Lehmann's bounds on four ³Σ⁺ levels of He₃H₂⁶⁺ (line, R = 1.5 bohr)

Two electrons move in the continuum around fixed nuclei: He(1), He(2), H(1), H(2) and He(3) lie on a line in that order, with spacing R, where R = 1.5. In atomic units Ĥ = h₁ + h₂ + 1/r₁₂, with h = −∇²/2 − 2/r_He(1) − 2/r_He(2) − 1/r_H(1) − 1/r_H(2) − 2/r_He(3). Energies omit the nuclear repulsion, 1/1.5 + 2·2/1.5 + 4/1.5 + 3·2/3 + 2/4.5 + 4/4.5 + 4/6 = 10. The point group is C∞v, of whose rotations about the z axis only multiples of 45° are used to sort the states. In the sector ³Σ⁺ (totally symmetric), the levels are E₀ ≤ E₁ ≤ …, with each multiplet counted once. Enclose the lowest few together.

Energy bounds are rounded outwards (lower ones and ρ down, upper ones up), and certified gaps are rounded up. Heights above E₀ and their percentages come from the printed bounds.

The states of h below −1.43 are counted by the eigenvalues above 1 of its Birman–Schwinger kernel. Expanding that in 3250 Sturmians, with a bound on the rest, shows that eigenvalue number 25 is at most 0.992, so there are only 24: 10×σ + 5×π + 2×δ. Gaussian orbitals |i⟩ approximate those, and 3×σ + 3×π more allow for correlation. Bounds on their residuals prove h ≥ Σ eᵢ|i⟩⟨i| − 1.43(1 − P), where P projects on all 33. These are the main ones used below, with their radius about the centre of charge, their mean inverse distance from each kind of centre (which shows where they sit) and their e:

orbital | √⟨r²⟩ | ⟨1/r_He(1)⟩ | ⟨1/r_He(2)⟩ | ⟨1/r_H(1)⟩ | ⟨1/r_H(2)⟩ | ⟨1/r_He(3)⟩ | e
1σ | 1.83 | 0.94 | 1.80 | 0.61 | 0.32 | 0.21 | −4.879
2σ | 2.48 | 1.50 | 0.85 | 0.60 | 0.38 | 0.31 | −4.004
3σ | 2.96 | 0.35 | 0.34 | 0.40 | 0.80 | 1.62 | −3.899
4σ | 1.91 | 0.45 | 0.66 | 1.04 | 0.77 | 0.62 | −3.376
5σ | 2.2 | 0.36 | 0.58 | 0.78 | 0.99 | 0.70 | −2.638

Without repulsion a configuration has its bare energy, the sum of its e. A state with an electron outside P is only known to lie above −4.879 − 1.43 = −6.309, a ceiling on every bound from these orbitals. Bazley's projection restores part of the repulsion: by Cauchy–Schwarz, 1/r₁₂ is at least the operator that is (Q r₁₂ Q)⁻¹ on a set Q of configurations and 0 elsewhere, so that replacement lowers every level.

Alone in Q, a configuration is lifted by 1/⟨r₁₂⟩, which is less than its true ⟨1/r₁₂⟩, while the others stay at their bare energies. The lowest few are:

sector | configuration | bare | ⟨r₁₂⟩ | bare + 1/⟨r₁₂⟩ | ⟨1/r₁₂⟩
³Σ⁺ | 1σ 2σ | −4.879 − 4.004 = −8.883 | 2.079 | −8.40 | 0.579
³Σ⁺ | 1σ 3σ | −4.879 − 3.899 = −8.778 | 4.224 | −8.54 | 0.276
³Σ⁺ | 1σ 4σ | −4.879 − 3.376 = −8.255 | 2.696 | −7.88 | 0.460
³Σ⁺ | 2σ 3σ | −4.004 − 3.899 = −7.903 | 4.962 | −7.70 | 0.225
³Σ⁺ | 1σ 5σ | −4.879 − 2.638 = −7.517 | 3.056 | −7.19 | 0.428
³Σ⁺ | 2σ 4σ | −4.004 − 3.376 = −7.380 | 3.279 | −7.08 | 0.373
³Σ⁺ | 3σ 4σ | −3.899 − 3.376 = −7.275 | 3.075 | −6.95 | 0.404

That projection supplies a ρ ≤ Eₙ. Take the lowest n Ritz functions ψ of K correlated Gaussians, with upper bounds λ and residuals r = (Ĥ − λ)ψ. If their matrix of (Ĥ − x)(Ĥ − ρ) has k negative eigenvalues, then at least k levels lie between x and ρ, so Eₙ₋ₖ > x. That is Lehmann's bound. Even with half its kinetic energy, h is certified to stay above −8.7. So with T the electrons' kinetic energy and any s > 0, Ĥ + c ≥ (T + s)/2 for c = 17.4 + s/2. Dividing the product by Ĥ + c gives a weighted bound, in which (ρ + c)μ takes the place of ‖r‖² when x is near λ, for a certified μ ≥ 2⟨r|(T + s)⁻¹|r⟩. For comparison, "one by one" estimates the gap from applying that to single functions from the top down, each taking as its ρ the better of the result for the level above and Bazley's bound on it.

³Σ⁺ has 13·12/2 (σ⊗σ) + 8·7/2 (π⊗π) + 2·1/2 (δ⊗δ) = 107 configurations. With Q made from the lowest orbitals:

orbitals | size of Q | E₀ ≥ | E₁ ≥ | E₂ ≥ | E₃ ≥ | E₄ ≥
2 | 1 | −8.778 | −8.403 | −8.255 | −7.903 | −7.517
3 | 3 | −8.562 | −8.335 | −8.255 | −7.697 | −7.517
4 | 6 | −8.559 | −8.324 | −7.854 | −7.688 | −7.517
7 | 10 | −8.558 | −8.316 | −7.838 | −7.687 | −7.141
12 | 18 | −8.558 | −8.316 | −7.837 | −7.686 | −7.140
17 | 39 | −8.557 | −8.307 | −7.833 | −7.686 | −7.132
24 | 56 | −8.557 | −8.305 | −7.832 | −7.686 | −7.121
28 | 82 | −8.557 | −8.301 | −7.829 | −7.685 | −7.118
33 | 107 | −8.557 | −8.297 | −7.828 | −7.685 | −7.111

Take n = 4, ρ = −7.111, s = 5 and c = 19.9. In brackets is each Ritz value's gap to its weighted lower bound, with both rounded outwards:

K | λ₀ | λ₁ | λ₂ | λ₃ | seconds
8 | −8.228 (9.381) | −7.900 (5.692) | −7.493 (5.011) | −7.225 (3.940) | 0.4
16 | −8.438 (3.217) | −8.151 (2.528) | −7.686 (2.469) | −7.525 (2.255) | 0.8
32 | −8.515 (0.683) | −8.240 (0.766) | −7.758 (1.151) | −7.627 (1.158) | 1.7
64 | −8.534 (0.090) | −8.267 (0.195) | −7.798 (0.321) | −7.656 (0.387) | 4.3
128 | −8.538 (0.016) | −8.274 (0.027) | −7.807 (0.061) | −7.664 (0.073) | 13
256 | −8.5389 (0.0019) | −8.2757 (0.0037) | −7.8084 (0.0077) | −7.6653 (0.0088) | 49

At K = 256, the certified gaps compare with the estimates from the matrix's diagonal alone:

level | ‖r‖²/(ρ − λ) | unweighted gap | μ(ρ + c)/(ρ − λ) | weighted gap | one by one
E₀ | 0.669/1.4279 ≈ 0.47 | 0.54 | 0.000209·12.789/1.4279 ≈ 0.0019 | 0.0019 | 0.0095
E₁ | 0.701/1.1647 ≈ 0.60 | 0.78 | 0.000325·12.789/1.1647 ≈ 0.0036 | 0.0037 | 0.0088
E₂ | 0.613/0.6974 ≈ 0.88 | 1.2 | 0.000412·12.789/0.6974 ≈ 0.0076 | 0.0077 | 0.037
E₃ | 0.776/0.5543 ≈ 1.4 | 0.94 | 0.000376·12.789/0.5543 ≈ 0.0087 | 0.0088 | 0.0087

level | leading configurations (uncertified) | best enclosure | height above E₀
E₀ | 1σ 3σ 83%, 1σ 2σ 16% | [−8.5408, −8.5389] | —
E₁ | 1σ 2σ 82%, 1σ 3σ 15% | [−8.2794, −8.2757] | [0.2595, 0.2651] (±1.1%)
E₂ | 1σ 4σ 94% | [−7.8161, −7.8084] | [0.7228, 0.7324] (±0.66%)
E₃ | 2σ 3σ 98% | [−7.6741, −7.6653] | [0.8648, 0.8755] (±0.61%)